2 particles with the Coulomb repulsion 1/r in a periodic 2D cell

2 identical classical particles lie in a periodic cell of area 2, which is a rhombus with cos γ = 1/4. They and their images interact by v(r) = 1/r, in a uniform neutralizing background. Enclose e₀, the least value of the energy per particle e.

Bounds, including those on the frustration, are rounded outwards (lower ones down, upper ones up). Gaps come from the printed bounds.

The edges are 1.437, 1.437, and the wave exp(2πik·x) with indices (n₁ n₂) has k² = q/3.873, where q = 2n₁² + 2n₂² − n₁n₂. Take Ewald's split v = s + w with s = erfc(√π r)/r, and let a hat denote the Fourier transform. Then e = b + ½ Σ s(r) + ½ Σ m ŵ(k). The first sum is over a particle's partners and images, averaged over particles, and the second over k ≠ 0, with m = |Σ exp(2πik·x)|²/4. The constant is b = [−ŝ(0) − w(0)]/2 = −2. Both sums are nonnegative, and a particle's own images give 0.000444, so e₀ ≥ −1.9996.

A Bravais lattice fits if its reciprocal basis has integer indices with determinant ±2. The best found are:
basis | q | first three r (partners) | ½ Σ s | ½ Σ m ŵ | e, at most
(1 1) (1 −1) | 3, 5 | 0.88 (2), 1.136 (2), 1.437 (4) | 0.03542076 | 0.03542076 | −1.92915848
(1 0) (0 2) | 2, 8 | 0.719 (2), 1.437 (6), 1.76 (4) | 0.1004 | 0.1004 | −1.799
None of 302 numerical descents beats the first.

Following Delsarte and Yudin, move a function g(x) = Σ g_k cos(2πk·x)/2 from the first sum to the second. Both stay nonnegative if g lies below s summed over images and g_k ≥ −ŵ(k), and the bound rises by [g₀ − g(0)]/2. Linear programs find g, and Taylor bounds on boxes prove the inequality. Gaps are relative to the 0.0708 between b and the upper bound. Unused waves have g_k = 0, so their ½ Σ m ŵ is dropped, which is listed for the best trial on the same scale. The relaxed (dual) optimum can give an unused wave an impossible m ≤ −0.002, and the first with k² < 5.5 is named.
q up to | waves | lower bound | gap | dropped | violated | seconds
2 | 4 | −1.9646 | 50% | 50% | – | 0.05
3 | 6 | −1.93349 | 6.1% | 6.1% | – | 0.05
8 | 16 | −1.92916449 | 0.0085% | under 0.1% | – | 0.06 (second of two passes)
12 | 22 | −1.92915867 | 0.00027% | under 0.1% | – | 0.06 (second of two passes)
So −1.92915867 ≤ e₀ ≤ −1.92915848. The smallest gaps also reflect the solver's tolerance, which tightens from row to row.

The waves of the best certificate, with m averaged over those related by symmetry (uncertified; 0 means zero within the solvers' tolerance):
indices | number | q | k | ŵ | ŵ + g_k | m, relaxed | m, trial
(1 0) | 4 | 2 | 0.719 | 0.0997 | 0.00077 | 0 | 0
(1 1) | 2 | 3 | 0.880 | 0.0311 | 0 | 1 | 1
(1 −1) | 2 | 5 | 1.136 | 0.00387 | 0 | 1 | 1
(2 0) | 4 | 8 | 1.437 | 0.000219 | 0 | 1 | 1
(2 1) | 4 | 8 | 1.437 | 0.000219 | 0.00020 | 0 | 0
(2 −1) | 4 | 12 | 1.760 | 5.81×10⁻⁶ | 0.00026 | 0 | 0
(2 2) | 2 | 12 | 1.760 | 5.81×10⁻⁶ | 0 | 1 | 1

The infinite triangular crystal has e = −1.96051579. This cell provably frustrates it, by between 0.0313 and 0.0314 per particle.